# A lower bound from sets of anticommuting Pauli strings: one Si–C π bond of the molecule C=[SiH]S with its C–Si bond stretched to 2.65 Å

The molecule CH₄SSi (SMILES C=[SiH]S), with its C–Si bond stretched from 1.75 to 2.65 Å. We keep 2 electrons in 2 localized RHF/cc-pVDZ orbitals, and freeze the other 38. Filled in the mean field: 1 = π(C–Si). Empty: 2 = π*(C–Si).

H = Σ h_pq E_pq + ½ Σ (pq|rs) (E_pq E_rs − δ_qr E_ps), where E_pq = a†_p↑ a_q↑ + a†_p↓ a_q↓. It is defined by these rounded integrals, in units of 10 millihartree, with h_pq = h_qp and (pq|rs) = (qp|rs) = (rs|pq). Any others are zero.
h11 = −69, h22 = −39, h12 = −9
(11|11) = 44, (11|22) = 24, (22|22) = 33
(12|12) = 6
(11|12) = 9, (22|12) = −3

Proved bounds are rounded outwards, and the gaps between them come from the printed numbers. Means, estimates and other approximate numbers below are rounded one at a time, so a list of them can miss its exact total in the last digit, and one that shows as zero may just be small. The bounds and gains that are used to compare choices come from unrounded coefficients, so a proof with rounded ones can differ from them. Choices that are combined are tuned again together, so their gains do not simply add.

The aim is to bound the lowest energy E with one up and one down electron from below, mainly by using which terms of H anticommute.

## Pauli strings

Give each spin orbital a qubit, and write a string as its 2 up qubits, a dot and its 2 down qubits. The Jordan–Wigner mapping turns an occupation into (1 − Z)/2, and a hop a†_p a_q + a†_q a_p into (XZ…ZX + YZ…ZY)/2, running from p to q. With fixed numbers of up and down electrons, exchanging X and Y in a half that has an even number of each, as all of ours do, leaves a string's mean unchanged, and so does exchanging the two halves, in a ground state that is even or odd under reversing all spins. So we may add up the coefficients of such equivalent strings, and later use whichever of them is convenient. Then E is the mean, in that ground state, of
−67.75 + 26 ZI·II + 1.5 IZ·II + 9 ZZ·II + 11 ZI·ZI + 12 ZI·IZ + 8.25 IZ·IZ − 12 XX·II − 9 XX·ZI + 3 XX·IZ + 6 XX·XX

Each string P has P² = 1, so 1 ± P = (1 ± P)²/2 is a square. Bounding every string by itself gives E ≥ −67.75 − 97.75 = −165.5.

## A trial state

H is small enough to diagonalize numerically, so we use the ground state and its energy to choose a short trial state, allowing up to nine configurations and 36 determinants in all. For an upper bound, mix these configurations, where |20⟩ means a†_1↑ a†_1↓ acting on the vacuum, and so on:
φ1 = |20⟩
φ2 = |02⟩
φ3 = |↑↓⟩ − |↓↑⟩
The determinant |20⟩ has the energy −2·69 + 44 = −94. By the Slater–Condon rules, the lower triangle of ⟨φi|H + 94|φj⟩ is
φ1: 0
φ2: 6, 49
φ3: 0, −24, 32
Take ψ = 20 φ1 − 4 φ2 − 3 φ3. Then ⟨ψ|H + 94|ψ⟩ = −464 and ⟨ψ|ψ⟩ = 434, so E ≤ −94 − 464/434 ≤ −95.06.

## Using the numbers of electrons

A term c P wastes |c| + c ⟨P⟩, which we work out, like the later slacks and sums of squares, from unrounded means. In ψ, the strings with only Z waste about 43.7, and the others waste 26.7. But the numbers of electrons are fixed, so
M↑ = ZI·II + IZ·II
is zero. So we can add ½ (M B + B M) for any B, which is the product M B without the pairs of strings that anticommute. Each string in B adds its coefficient to all its products with a single Z, so it can reduce several of them at once. We can also subtract a product (1 ± P)(1 ± P′) of commuting strings, which is a square, and wastes little if one factor nearly vanishes in ψ. We let B have a constant, each single Z and each hop with a nonzero (pq|rr), and allow every product in which P and P′ are single Z, or are ZZ that share a Z. We expect good multiples to cancel the strings whose signs are wrong for ψ, and to leave large ones with the right sign, as the next step will need those. To find the multiples, we don't use ψ, but look ahead, and tune them for a high bound together with sets of anticommuting strings of any size, with a small penalty on the products. We keep those multiples throughout, though others may suit single strings or pairs better. With multiples that were tuned numerically, together with anticommuting sets, adding
M↑ (−1.5 − 3.75 II·ZI − 8.25 II·IZ)
and subtracting
8.5(1 + ZI·II)(1 + II·ZI)
leaves the constant −76.25 and these strings.

| string | coefficient | mean in ψ |
| --- | --- | --- |
| ZI·II | 7.5 | −0.88 |
| ZZ·II | 9 | −1.00 |
| ZI·ZI | −1.25 | 0.92 |
| XX·II | −12 | −0.22 |
| XX·ZI | −9 | 0.33 |
| XX·IZ | 3 | −0.33 |
| XX·XX | 6 | −0.33 |

The product wastes about 1.3. Now the strings with only Z waste about 1.0 and the others 26.7, and bounding each by itself gives E ≥ −76.25 − 47.75 = −124.

## Pairs of anticommuting strings

Two strings anticommute when the number of places at which they have different letters, neither of them I, is odd. If all the strings in A = Σ c P anticommute with each other, their cross terms cancel and A² = Σ c². So for any r ≥ √(Σ c²), r + A ≥ (r + A)²/2r ≥ 0, and the whole set costs r in place of Σ |c|. We take r to be that root, rounded up. A small term x that joins a large term z then adds only about x²/2z. So we expect a string whose mean is small to do best with a partner that is large and already has the right sign. A large string can be divided among several sets, and it is best divided in proportion to the sizes of its partners.

Searching numerically through the eleven inequivalent pairs for the best bound, and then dropping any that add little, gives these.

| set | r | slack in ψ |
| --- | --- | --- |
| 7.5 ZI·II − 7.4 XX·II | 10.54 | 5.54 |
| −1.25 ZI·ZI − 1.3 ZI·XX | 1.81 | 0.23 |
| −4.6 XX·II − 4.6 ZI·XX | 6.51 | 6.00 |
| −3.1 XX·ZI + 3 XX·XX | 4.32 | 2.31 |
| 3 XX·IZ + 3 XX·XX | 4.25 | 2.27 |

That leaves, outside any set,
9 ZZ·II
whose sizes add up to 9, with a slack of about 0.00 in ψ.
Hence E ≥ −76.25 − 10.54 − 1.81 − 6.51 − 4.32 − 4.25 − 9 = −112.68.

## Larger sets

The same square shows that the means of anticommuting strings obey the uncertainty relation Σ ⟨P⟩² ≤ 1. The bound above, with its best shares, would be reached if each string had the mean −c/r of its set, or ±1 outside any set. A larger set can help only if those means break the relation. Repeat the numerical search, with sets of any size. Its result includes three larger sets. The table has those, and for comparison one random set, cut to its three largest strings. The last column is what each would add alone to the pairs' bound (computed, not proved).

| source | strings | means that reach the bound | their sum of squares | the same sum in ψ | gain |
| --- | --- | --- | --- | --- | --- |
| the search | ZI·ZI, XX·II, ZI·XX | 0.70, 0.70, 0.71 | 1.49 | 1.00 | 0.8 |
| the search | ZI·II, XX·IZ, XX·XX | −0.71, −0.71, −0.70 | 1.51 | 1.00 | 1.5 |
| the search | ZI·II, XX·ZI, XX·XX | −0.71, 0.71, −0.70 | 1.51 | 1.00 | 1.1 |
| random | ZI·ZI, XX·II, IZ·XX | 0.70, 0.70, −0.71 | 1.49 | 1.00 | 0.7 |

In full, that search gives these sets.

| set | r | slack in ψ |
| --- | --- | --- |
| −1.25 ZI·ZI − 12 XX·II − 6.7 ZI·XX | 13.81 | 13.10 |
| 3.3 ZI·II − 2.3 XX·ZI + 2.6 XX·XX | 4.79 | 0.26 |
| 4.2 ZI·II + 3 XX·IZ + 3.4 XX·XX | 6.19 | 0.37 |

That leaves, outside any set,
9 ZZ·II
whose sizes add up to 9, with a slack of about 0.00 in ψ.
Hence E ≥ −76.25 − 13.81 − 4.79 − 6.19 − 9 = −110.04.

## Result

So −110.04 ≤ E ≤ −95.06 is proved for this Hamiltonian. The window is 14.98 wide (about 150 millihartree). Diagonalizing in floating point gives E ≈ −95.08, which isn't part of the proof.

# The same method for one C–C σ and one π bond of silylacetylene with its C1–C2–Si angle at 80°

Silylacetylene (C₂H₄Si, SMILES C#C[SiH3], with its heavy atoms numbered from the left), with its C1–C2–Si angle set to 80°. Bond lengths in Å: C1–C2 1.20. We keep 4 electrons in 4 atom-centred combinations of RHF/cc-pVDZ orbitals, and freeze the other 26. They are 1 = sp(C1→C2), 2 = sp(C2→C1), 3 = p(C1), 4 = p(C2). Only the Coulomb integrals (pp|qq) and the larger exchange integrals (pq|pq) are kept, and the mean field of the others is included in h.

H = Σ h_pq E_pq + ½ Σ (pq|rs) (E_pq E_rs − δ_qr E_ps), where E_pq = a†_p↑ a_q↑ + a†_p↓ a_q↓. It is defined by these rounded integrals, in units of 5 millihartree, with h_pq = h_qp and (pq|rs) = (qp|rs) = (rs|pq). Any others are zero.
h11 = −398, h22 = −374, h33 = −360, h44 = −344, h12 = −154, h34 = −39
(11|11) = 166, (11|22) = 118, (11|33) = 122, (11|44) = 89, (22|22) = 168, (22|33) = 86, (22|44) = 128, (33|33) = 118, (33|44) = 71, (44|44) = 127
(13|13) = 17, (24|24) = 16

The aim is to bound the lowest energy E with two up and two down electrons from below, mainly by using which terms of H anticommute.

## Pauli strings

Give each spin orbital a qubit, and write a string as its 4 up qubits, a dot and its 4 down qubits. With fixed numbers of up and down electrons, exchanging X and Y in a half that has an even number of each, as all of ours do, leaves a string's mean unchanged, and so does exchanging the two halves, in a ground state that is even or odd under reversing all spins. So we may add up the coefficients of such equivalent strings, and later use whichever of them is convenient. Then E is the mean, in that ground state, of
−733.75 − 5.5 ZIII·IIII − 34 IZII·IIII + 30.5 IIZI·IIII + 0.5 IIIZ·IIII + 59 ZZII·IIII + 52.5 ZIZI·IIII + 44.5 ZIIZ·IIII + 41.5 ZIII·ZIII + 59 ZIII·IZII + 61 ZIII·IIZI + 44.5 ZIII·IIIZ + 43 IZZI·IIII + 56 IZIZ·IIII + 42 IZII·IZII + 43 IZII·IIZI + 64 IZII·IIIZ + 35.5 IIZZ·IIII + 29.5 IIZI·IIZI + 35.5 IIZI·IIIZ + 31.75 IIIZ·IIIZ − 308 XXII·IIII − 78 IIXX·IIII + 17 XZXI·XZXI + 16 IXZX·IXZX

Bounding every string by itself gives E ≥ −733.75 − 1231.75 = −1965.5.

## A trial state

H is small enough to diagonalize numerically, so we use the ground state and its energy to choose a short trial state, allowing up to nine configurations and 36 determinants in all. For an upper bound, mix these configurations, where |20↑↓⟩ means a†_1↑ a†_1↓ a†_3↑ a†_4↓ acting on the vacuum, and so on:
φ1 = |↑↓↑↓⟩ − |↑↓↓↑⟩ − |↓↑↑↓⟩ + |↓↑↓↑⟩
φ2 = |20↑↓⟩ − |20↓↑⟩
φ3 = |02↑↓⟩ − |02↓↑⟩
φ4 = |↑↓20⟩ − |↓↑20⟩
φ5 = |0220⟩
φ6 = |2020⟩
φ7 = |↑↓02⟩ − |↓↑02⟩
φ8 = |2002⟩
φ9 = |0202⟩
The determinant |↑↓↑↓⟩ has the energy −398 − 374 − 360 − 344 + 118 + 122 + 89 + 86 + 128 + 71 − 17 − 16 = −895. By the Slater–Condon rules, the lower triangle of ⟨φi|H + 895|φj⟩ is
φ1: 66
φ2: −616, 74
φ3: −616, 0, 188
φ4: −156, 0, 0, 76
φ5: 0, 0, −78, −308, 57
φ6: 0, −78, 0, −308, 0, 117
φ7: −156, 0, 0, 0, 0, 0, 196
φ8: 0, −78, 0, 0, 0, 0, −308, 60
φ9: 0, 0, −78, 0, 0, 0, −308, 0, 234
Take ψ = 20 φ1 + 20 φ2 + 17 φ3 + 19 φ4 + 19 φ5 + 17 φ6 + 12 φ7 + 13 φ8 + 9 φ9. Then ⟨ψ|H + 895|ψ⟩ = −1607468 and ⟨ψ|ψ⟩ = 4888, so E ≤ −895 − 1607468/4888 ≤ −1223.86.

## Using the numbers of electrons

A term c P wastes |c| + c ⟨P⟩, which we work out, like the later slacks and sums of squares, from unrounded means. In ψ, the strings with only Z waste about 702.5, because they can't all take their best signs at once, and the others waste 39.1. But the numbers of electrons are fixed, so
M↑ = ZIII·IIII + IZII·IIII + IIZI·IIII + IIIZ·IIII
is zero. So we can add ½ (M B + B M) for any B, which is the product M B without the pairs of strings that anticommute. With multiples that were tuned numerically, together with anticommuting sets, adding
M↑ (−21.25 ZIII·IIII − 32.25 IZII·IIII − 11.25 IIZI·IIII − 23.75 IIIZ·IIII − 41.5 IIII·ZIII − 42 IIII·IZII − 19.5 IIII·IIZI − 22 IIII·IIIZ)
and subtracting
5.5(1 − ZIII·IIII)(1 − IZII·IIII) + 0.5(1 + IIZI·IIII)(1 + IIIZ·IIII) + 9(1 + IIZI·IIII)(1 + IIII·IIZI)
leaves the constant −837.25 and these strings.

| string | coefficient | mean in ψ |
| --- | --- | --- |
| IZII·IIII | −28.5 | 0.05 |
| IIZI·IIII | 12 | −0.17 |
| ZIZI·IIII | 20 | −0.03 |
| ZIIZ·IIII | −0.5 | 0.03 |
| ZIII·IZII | −24.5 | 0.07 |
| ZIII·IIIZ | −19 | 0.03 |
| IZZI·IIII | −0.5 | 0.03 |
| IZII·IIZI | −18.5 | 0.03 |
| IIZI·IIZI | 1 | −0.22 |
| IIZI·IIIZ | −6 | 0.22 |
| IIIZ·IIIZ | 9.75 | −0.22 |
| XXII·IIII | −308 | 0.99 |
| IIXX·IIII | −78 | 0.95 |
| XZXI·XZXI | 17 | 0.00 |
| IXZX·IXZX | 16 | 0.00 |

The products waste about 4.0. Now the strings with only Z waste about 129.6 and the others 39.1, and bounding each by itself gives E ≥ −837.25 − 559.25 = −1396.5.

## Pairs of anticommuting strings

Searching numerically through the 34 inequivalent pairs for the best bound, and then dropping any that add little, gives these.

| set | r | slack in ψ |
| --- | --- | --- |
| −28.5 IZII·IIII − 68.8 XXII·IIII | 74.47 | 4.73 |
| 20 ZIZI·IIII − 48.3 XXII·IIII | 52.28 | 3.64 |
| −24.5 ZIII·IZII − 59.2 XXII·IIII | 64.07 | 3.59 |
| −19 ZIII·IIIZ − 45.9 XXII·IIII | 49.68 | 3.46 |
| −18.5 IZII·IIZI − 44.7 XXII·IIII | 48.38 | 3.37 |
| 12 IIZI·IIII − 21.4 IIXX·IIII | 24.54 | 2.21 |
| −6 IIZI·IIIZ − 10.7 IIXX·IIII | 12.27 | 0.82 |
| 9.75 IIIZ·IIIZ − 17.4 IIXX·IIII | 19.95 | 1.33 |
| −41.1 XXII·IIII + 17 XZXI·XZXI | 44.48 | 3.65 |
| −28.5 IIXX·IIII + 16 IXZX·IXZX | 32.69 | 5.68 |

That leaves, outside any set,
−0.5 ZIIZ·IIII − 0.5 IZZI·IIII + IIZI·IIZI
whose sizes add up to 2, with a slack of about 1.75 in ψ.
Hence E ≥ −837.25 − 74.47 − 52.28 − 64.07 − 49.68 − 48.38 − 24.54 − 12.27 − 19.95 − 44.48 − 32.69 − 2 = −1262.06.

## Larger sets

Repeat the numerical search, with sets of any size. Its result includes six larger sets. The table has the three with the largest r, and for comparison four random sets, cut to their three largest strings. The last column is what each would add alone to the pairs' bound (computed, not proved).

| source | strings | means that reach the bound | their sum of squares | the same sum in ψ | gain |
| --- | --- | --- | --- | --- | --- |
| the search | IZII·IIII, XXII·IIII, IYZY·IXZX | 0.38, 0.92, −0.49 | 1.24 | 0.99 | 5.0 |
| the search | ZIII·IZII, XXII·IIII, XZXI·XZXI | 0.38, 0.92, −0.38 | 1.15 | 0.99 | 4.3 |
| the search | ZIII·IIIZ, XXII·IIII, XZXI·XZXI | 0.38, 0.92, −0.38 | 1.15 | 0.99 | 3.9 |
| random | ZIIZ·IIII, IIXX·IIII, IXZX·IXZX | 1.00, 0.87, −0.49 | 2.00 | 0.90 | 0.5 |
| random | IZII·IIZI, IIII·IIXX, IXZX·IXZX | 0.38, 0.87, −0.49 | 1.15 | 0.90 | 2.4 |
| random | IIZI·IIIZ, IIXX·IIII, YZYI·XZXI | 0.49, 0.87, −0.38 | 1.15 | 0.95 | 1.0 |
| random | IIZI·IIIZ, IIXX·IIII, IXZX·IXZX | 0.49, 0.87, −0.49 | 1.24 | 0.95 | 2.3 |

In full, that search gives these sets.

| set | r | slack in ψ |
| --- | --- | --- |
| 20 ZIZI·IIII − 53.6 XXII·IIII | 57.21 | 3.31 |
| 9.75 IIIZ·IIIZ − 26.5 IIXX·IIII | 28.24 | 1.00 |
| −24.5 ZIII·IZII − 67.3 XXII·IIII + 5.6 XZXI·XZXI | 71.84 | 3.32 |
| −19 ZIII·IIIZ − 52.2 XXII·IIII + 4.4 XZXI·XZXI | 55.73 | 3.25 |
| −18.5 IZII·IIZI − 50.8 XXII·IIII + 4.2 XZXI·XZXI | 54.23 | 3.16 |
| 12 IIZI·IIII − 33.5 IIXX·IIII + 2.8 YZYI·XZXI | 35.7 | 1.91 |
| −6 IIZI·IIIZ − 18 IIXX·IIII + 2.8 IXZX·IXZX | 19.18 | 0.81 |
| −28.5 IZII·IIII − 84.1 XXII·IIII + 13.2 IYZY·IXZX | 89.78 | 4.84 |

That leaves, outside any set,
−0.5 ZIIZ·IIII − 0.5 IZZI·IIII + IIZI·IIZI
whose sizes add up to 2, with a slack of about 1.75 in ψ.
Hence E ≥ −837.25 − 57.21 − 28.24 − 71.84 − 55.73 − 54.23 − 35.7 − 19.18 − 89.78 − 2 = −1251.16.

## Result

So −1251.16 ≤ E ≤ −1223.86 is proved for this Hamiltonian. The window is 27.30 wide (about 137 millihartree). Diagonalizing in floating point gives E ≈ −1224.92, which isn't part of the proof.

# The same method for one C–C σ and one π bond of silylacetylene with its C1–C2–Si angle at 120°

Silylacetylene (C₂H₄Si, SMILES C#C[SiH3], with its heavy atoms numbered from the left), with its C1–C2–Si angle set to 120°. Bond lengths in Å: C1–C2 1.20. We keep 4 electrons in 4 atom-centred combinations of RHF/cc-pVDZ orbitals, and freeze the other 26. They are 1 = sp(C1→C2), 2 = sp(C2→C1), 3 = p(C1), 4 = p(C2). Only the Coulomb integrals (pp|qq) and the larger exchange integrals (pq|pq) are kept, and the mean field of the others is included in h.

H = Σ h_pq E_pq + ½ Σ (pq|rs) (E_pq E_rs − δ_qr E_ps), where E_pq = a†_p↑ a_q↑ + a†_p↓ a_q↓. It is defined by these rounded integrals, in units of 5 millihartree, with h_pq = h_qp and (pq|rs) = (qp|rs) = (rs|pq). Any others are zero.
h11 = −402, h22 = −386, h33 = −353, h44 = −348, h12 = −164, h34 = −38
(11|11) = 171, (11|22) = 119, (11|33) = 126, (11|44) = 89, (22|22) = 173, (22|33) = 87, (22|44) = 130, (33|33) = 122, (33|44) = 71, (44|44) = 126
(13|13) = 18, (24|24) = 18

The aim is to bound the lowest energy E with two up and two down electrons from below, mainly by using which terms of H anticommute.

## Pauli strings

Give each spin orbital a qubit, and write a string as its 4 up qubits, a dot and its 4 down qubits. With fixed numbers of up and down electrons, exchanging X and Y in a half that has an even number of each, as all of ours do, leaves a string's mean unchanged, and so does exchanging the two halves, in a ground state that is even or odd under reversing all spins. So we may add up the coefficients of such equivalent strings, and later use whichever of them is convenient. Then E is the mean, in that ground state, of
−737 − 8.5 ZIII·IIII − 27.5 IZII·IIII + 17 IIZI·IIII + 4 IIIZ·IIII + 59.5 ZZII·IIII + 54 ZIZI·IIII + 44.5 ZIIZ·IIII + 42.75 ZIII·ZIII + 59.5 ZIII·IZII + 63 ZIII·IIZI + 44.5 ZIII·IIIZ + 43.5 IZZI·IIII + 56 IZIZ·IIII + 43.25 IZII·IZII + 43.5 IZII·IIZI + 65 IZII·IIIZ + 35.5 IIZZ·IIII + 30.5 IIZI·IIZI + 35.5 IIZI·IIIZ + 31.5 IIIZ·IIIZ − 328 XXII·IIII − 76 IIXX·IIII + 18 XZXI·XZXI + 18 IXZX·IXZX

Bounding every string by itself gives E ≥ −737 − 1249 = −1986.

## A trial state

H is small enough to diagonalize numerically, so we use the ground state and its energy to choose a short trial state, allowing up to nine configurations and 36 determinants in all. For an upper bound, mix these configurations, where |20↑↓⟩ means a†_1↑ a†_1↓ a†_3↑ a†_4↓ acting on the vacuum, and so on:
φ1 = |↑↓↑↓⟩ − |↑↓↓↑⟩ − |↓↑↑↓⟩ + |↓↑↓↑⟩
φ2 = |20↑↓⟩ − |20↓↑⟩
φ3 = |02↑↓⟩ − |02↓↑⟩
φ4 = |↑↓20⟩ − |↓↑20⟩
φ5 = |0220⟩
φ6 = |2020⟩
φ7 = |↑↓02⟩ − |↓↑02⟩
φ8 = |2002⟩
φ9 = |0202⟩
The determinant |↑↓↑↓⟩ has the energy −402 − 386 − 353 − 348 + 119 + 126 + 89 + 87 + 130 + 71 − 18 − 18 = −903. By the Slater–Condon rules, the lower triangle of ⟨φi|H + 903|φj⟩ is
φ1: 72
φ2: −656, 104
φ3: −656, 0, 180
φ4: −152, 0, 0, 116
φ5: 0, 0, −76, −328, 68
φ6: 0, −76, 0, −328, 0, 154
φ7: −152, 0, 0, 0, 0, 0, 168
φ8: 0, −76, 0, 0, 0, 0, −328, 56
φ9: 0, 0, −76, 0, 0, 0, −328, 0, 218
Take ψ = 50 φ1 + 49 φ2 + 44 φ3 + 40 φ4 + 40 φ5 + 34 φ6 + 33 φ7 + 36 φ8 + 25 φ9. Then ⟨ψ|H + 903|ψ⟩ = −9786382 and ⟨ψ|ψ⟩ = 28729, so E ≤ −903 − 9786382/28729 ≤ −1243.64.

## Using the numbers of electrons

A term c P wastes |c| + c ⟨P⟩, which we work out, like the later slacks and sums of squares, from unrounded means. In ψ, the strings with only Z waste about 700.2, because they can't all take their best signs at once, and the others waste 42.2. But the numbers of electrons are fixed, so
M↑ = ZIII·IIII + IZII·IIII + IIZI·IIII + IIIZ·IIII
is zero. So we can add ½ (M B + B M) for any B, which is the product M B without the pairs of strings that anticommute. With multiples that were tuned numerically, together with anticommuting sets, adding
M↑ (−28 ZIII·IIII − 28.5 IZII·IIII − 15 IIZI·IIII − 16.5 IIIZ·IIII − 42.75 IIII·ZIII − 43.25 IIII·IZII − 20.25 IIII·IIZI − 21.75 IIII·IIIZ)
and subtracting
3(1 − ZIII·IIII)(1 − IZII·IIII) + 4(1 + IIZI·IIII)(1 + IIIZ·IIII) + 3.75(1 + IIZI·IIII)(1 + IIII·IIZI)
leaves the constant −835.75 and these strings.

| string | coefficient | mean in ψ |
| --- | --- | --- |
| ZIII·IIII | −5.5 | −0.04 |
| IZII·IIII | −24.5 | 0.04 |
| IIZI·IIII | 5.5 | −0.06 |
| ZIZI·IIII | 11 | −0.04 |
| ZIII·IZII | −26.5 | 0.07 |
| ZIII·IIIZ | −20 | 0.04 |
| IZIZ·IIII | 11 | −0.04 |
| IZII·IIZI | −20 | 0.04 |
| IIZI·IIZI | 6.5 | −0.30 |
| IIZI·IIIZ | −6.5 | 0.30 |
| IIIZ·IIIZ | 9.75 | −0.30 |
| XXII·IIII | −328 | 0.99 |
| IIXX·IIII | −76 | 0.95 |
| XZXI·XZXI | 18 | 0.00 |
| IXZX·IXZX | 18 | 0.00 |

The products waste about 2.1. Now the strings with only Z waste about 134.5 and the others 42.2, and bounding each by itself gives E ≥ −835.75 − 586.75 = −1422.5.

## Pairs of anticommuting strings

Searching numerically through the 30 inequivalent pairs for the best bound, and then dropping any that add little, gives these.

| set | r | slack in ψ |
| --- | --- | --- |
| −5.5 ZIII·IIII − 11.7 XXII·IIII | 12.93 | 1.53 |
| −24.5 IZII·IIII − 52 XXII·IIII | 57.49 | 4.83 |
| 11 ZIZI·IIII − 23.4 XXII·IIII | 25.86 | 2.18 |
| −26.5 ZIII·IZII − 56.1 XXII·IIII | 62.05 | 4.44 |
| −20 ZIII·IIIZ − 42.5 XXII·IIII | 46.98 | 3.97 |
| 11 IZIZ·IIII − 23.4 XXII·IIII | 25.86 | 2.18 |
| −20 IZII·IIZI − 42.5 XXII·IIII | 46.98 | 3.97 |
| 5.5 IIZI·IIII − 14.8 IIXX·IIII | 15.79 | 1.43 |
| 6.5 IIZI·IIZI − 17.5 IIXX·IIII | 18.67 | 0.16 |
| −6.5 IIZI·IIIZ − 17.5 IIXX·IIII | 18.67 | 0.16 |
| 9.75 IIIZ·IIIZ − 26.2 IIXX·IIII | 27.96 | 0.25 |
| −38.2 XXII·IIII + 18 XZXI·XZXI | 42.23 | 4.27 |
| −38.2 XXII·IIII + 18 IYZY·IXZX | 42.23 | 4.27 |

Hence E ≥ −835.75 − 12.93 − 57.49 − 25.86 − 62.05 − 46.98 − 25.86 − 46.98 − 15.79 − 18.67 − 18.67 − 27.96 − 42.23 − 42.23 = −1279.45.

## Larger sets

Repeat the numerical search, with sets of any size. Its result includes seven larger sets. The table has the three with the largest r, and for comparison four random sets, cut to their three largest strings. The last column is what each would add alone to the pairs' bound (computed, not proved).

| source | strings | means that reach the bound | their sum of squares | the same sum in ψ | gain |
| --- | --- | --- | --- | --- | --- |
| the search | ZIII·IZII, XXII·IIII, IYZY·IXZX | 0.43, 0.90, −0.43 | 1.18 | 0.99 | 5.1 |
| the search | IZII·IIII, XXII·IIII, IYZY·IXZX | 0.43, 0.90, −0.43 | 1.18 | 0.99 | 5.0 |
| the search | ZIII·IIIZ, XXII·IIII, XZXI·XZXI | 0.43, 0.90, −0.43 | 1.18 | 0.99 | 4.6 |
| random | ZIII·IIII, XXII·IIII, XZXI·XZXI | 0.43, 0.90, −0.43 | 1.18 | 0.99 | 2.0 |
| random | IZII·IIZI, IIII·IIXX, XZXI·YZYI | 0.43, 0.94, −0.43 | 1.24 | 0.90 | 2.2 |
| random | IZII·IIZI, IIII·IIXX, IXZX·IXZX | 0.43, 0.94, −0.43 | 1.24 | 0.90 | 2.2 |
| random | IIZI·IIIZ, IIXX·IIII, YZYI·XZXI | 0.35, 0.94, −0.43 | 1.18 | 0.99 | 2.2 |

In full, that search gives these sets.

| set | r | slack in ψ |
| --- | --- | --- |
| 11 ZIZI·IIII − 29 XXII·IIII | 31.02 | 1.78 |
| 11 IZIZ·IIII − 29 XXII·IIII | 31.02 | 1.78 |
| 6.5 IIZI·IIZI − 16.9 IIXX·IIII | 18.11 | 0.17 |
| 9.75 IIIZ·IIIZ − 25.3 IIXX·IIII | 27.12 | 0.26 |
| −5.5 ZIII·IIII − 16.8 XXII·IIII + 3.2 XZXI·XZXI | 17.97 | 1.50 |
| −20 ZIII·IIIZ − 61 XXII·IIII + 11.7 XZXI·XZXI | 65.26 | 3.87 |
| 5.5 IIZI·IIII − 16.5 IIXX·IIII + 3.1 YZYI·XZXI | 17.67 | 1.70 |
| −6.5 IIZI·IIIZ − 17.3 IIXX·IIII + 1.5 IXZX·IXZX | 18.55 | 0.23 |
| −24.5 IZII·IIII − 66.3 XXII·IIII + 5.7 IYZY·IXZX | 70.92 | 4.06 |
| −26.5 ZIII·IZII − 71.8 XXII·IIII + 6.1 IYZY·IXZX | 76.78 | 3.57 |
| −20 IZII·IIZI − 54.1 XXII·IIII + 4.7 IYZY·IXZX | 57.87 | 3.34 |

Hence E ≥ −835.75 − 31.02 − 31.02 − 18.11 − 27.12 − 17.97 − 65.26 − 17.67 − 18.55 − 70.92 − 76.78 − 57.87 = −1268.04.

## Result

So −1268.04 ≤ E ≤ −1243.64 is proved for this Hamiltonian. The window is 24.40 wide (about 122 millihartree). Diagonalizing in floating point gives E ≈ −1244.83, which isn't part of the proof.